Local energies of the spin-½ Ising comb with a field along x and a field along z

Each cell n ∈ ℤ has spins aₙ and bₙ of length ½ (ħ = 1), and

H = Σₙ [−aᶻₙaᶻₙ₊₁ − 0.25 (aᶻₙbᶻₙ + aᶻₙ + bᶻₙ) − 0.5 (aˣₙ + bˣₙ)].

Bound the ground-state energy per cell, e, by Barta's inequality with Jastrow functions.

Bounds are rounded outwards (lower ones down, upper ones and ⟨H⟩ up), but a fraction's decimal after ≈ is rounded to the nearest. Gaps come from the printed bounds.

No off-diagonal element in the z basis is positive. The ground state is then nonnegative, so for any ψ > 0, e is an average of the local energy Hψ/ψ per cell over configurations, and at least its minimum. A pattern lists the sites in the order a₁, b₁, a₂, … and repeats.

For ψ = 1 the local energy is −1.0625 on ↑↑, −0.6875 on ↑↓, −0.5625 on ↓↓, −0.875 on ↑↑↑↓ and −0.9375 on ↑↑↑↑↑↓, and a search of all patterns finds nothing lower than −1.0625.

For ψ = Πₙ u^(aᶻₙ + bᶻₙ), lowering aᶻₙ multiplies ψ by u⁻¹; lowering bᶻₙ, by u⁻¹.

pattern | local energy | at u = 8/5
↑↑ | −0.5625 − 0.5u⁻¹ | −0.8750
↑↓ | −0.1875 − 0.25(u⁻¹ + u) | −0.7438
↓↓ | −0.0625 − 0.5u | −0.8625
↑↑↑↓ | −0.375 − 0.375u⁻¹ − 0.125u | −0.8094
↑↑↑↑↑↓ | −0.4375 − (5/12)u⁻¹ − (1/12)u | −0.8313

Each piece of the local energy depends on at most three consecutive spins, so a configuration is a path through overlapping words, and the lowest is a cycle. The table shows a few, including the lowest from a search of them all, the pattern ↑↑, so e ≥ −0.875.

For ψ = Πₙ u^(aᶻₙ + bᶻₙ) v^(2 (aᶻₙbᶻₙ + bᶻₙaᶻₙ₊₁)), lowering aᶻₙ multiplies ψ by u⁻¹ v^(−2bᶻₙ₋₁ − 2bᶻₙ); lowering bᶻₙ, by u⁻¹ v^(−2aᶻₙ − 2aᶻₙ₊₁).

pattern | local energy | at u = 17/10, v = 19/18
↑↑ | −0.5625 − 0.5u⁻¹v⁻² | −0.8265
↑↓ | −0.1875 − 0.25(u⁻¹v² + uv²) | −0.8249
↓↓ | −0.0625 − 0.5uv⁻² | −0.8254
↑↑↑↓ | −0.375 − 0.125(u⁻¹v⁻² + uv²) − 0.25u⁻¹ | −0.8248
↑↑↑↑↑↓ | −0.4375 − 0.25u⁻¹v⁻² − (1/6)u⁻¹ − (1/12)uv² | −0.8254

With words of three spins, the search finds no cycle below the pattern ↑↑, so e ≥ −0.8265.

For ψ = Πₙ u^(aᶻₙ) v^(bᶻₙ) w^(2 aᶻₙbᶻₙ) t^(2 aᶻₙaᶻₙ₊₁), lowering aᶻₙ multiplies ψ by u⁻¹ w^(−2bᶻₙ) t^(−2aᶻₙ₋₁ − 2aᶻₙ₊₁); lowering bᶻₙ, by v⁻¹ w^(−2aᶻₙ).

pattern | local energy | at u = 7/3, v = 5/3, w = 7/6, t = 4/3
↑↑ | −0.5625 − 0.25(u⁻¹w⁻¹t⁻² + v⁻¹w⁻¹) | −0.7427
↑↓ | −0.1875 − 0.25(u⁻¹wt⁻² + vw) | −0.7439
↓↑ | −0.1875 − 0.25(v⁻¹w + uwt⁻²) | −0.7453
↓↓ | −0.0625 − 0.25(vw⁻¹ + uw⁻¹t⁻²) | −0.7009
↑↑↑↓ | −0.375 − 0.125(u⁻¹w⁻¹t⁻² + u⁻¹wt⁻² + v⁻¹w⁻¹ + vw) | −0.7433
↑↑↓↑ | 0.125 − 0.125(u⁻¹w⁻¹t² + v⁻¹w⁻¹ + v⁻¹w + uwt²) | −0.7134
↑↑↑↓↑↓ | −0.3125 − (1/12)(u⁻¹w⁻¹t⁻² + v⁻¹w⁻¹) − (1/6)(u⁻¹wt⁻² + vw) | −0.7435

With words of five spins, the search finds no cycle below the pattern ↓↑, so e ≥ −477/640 ≈ −0.7453.

A matrix-product state of bond dimension 8 gives e ≤ −0.735186. Each row below optimizes one factor for every product of z components of its type. Distances count places in the order above. The factors printed above were simplified, so a row of the same type can do better. A gap is the distance to −0.735186 as a fraction of |e| ≈ 0.735186.

products | factors | e ≥ | gap | some lowest patterns | ⟨H⟩ in ψ | time
one site | 2 | −0.872 | 19% | ↑↑, ↓↓ | −0.621 | 0.01 s
pairs, distance ≤ 1 | 4 | −0.826 | 12% | ↑↑, ↑↓, ↓↑ | −0.644 | 0.01 s
pairs, distance ≤ 2 | 6 | −0.73921 | 0.55% | ↑↑, ↑↓, ↓↓ | −0.73424 | 0.02 s
pairs, distance ≤ 3 | 8 | −0.73921 | 0.55% | ↑↑, ↑↓, ↓↓ | −0.73426 | 0.01 s
pairs, distance ≤ 4 | 10 | −0.7373 | 0.29% | ↑↑, ↑↓, ↓↓ | −0.73459 | 0.09 s
pairs, distance ≤ 5 | 12 | −0.7373 | 0.29% | ↑↑, ↑↓, ↓↓ | −0.73459 | 0.08 s
pairs, distance ≤ 6 | 14 | −0.7368 | 0.22% | ↑↑, ↑↓, ↓↓ | not computed | 0.5 s
degree ≤ 4, distance ≤ 2 | 8 | −0.7377 | 0.34% | ↑↑, ↑↓, ↓↑ | −0.73475 | 0.03 s
degree ≤ 4, distance ≤ 3 | 16 | −0.7377 | 0.34% | ↑↑, ↑↓, ↓↑ | −0.73474 | 0.1 s

So local energies and that state give −0.7368 ≤ e ≤ −0.735186. The lower bound comes from the optimized factors of the row “pairs, distance ≤ 6”, by a separate certificate that is not printed. For comparison, locally translation-invariant density matrices on seven spins give e ≥ −0.735198 (0.4 s), a gap of 0.000012, which is 135 times narrower than the 0.001614 of local energies. Altogether, with those density matrices, −0.735198 ≤ e ≤ −0.735186.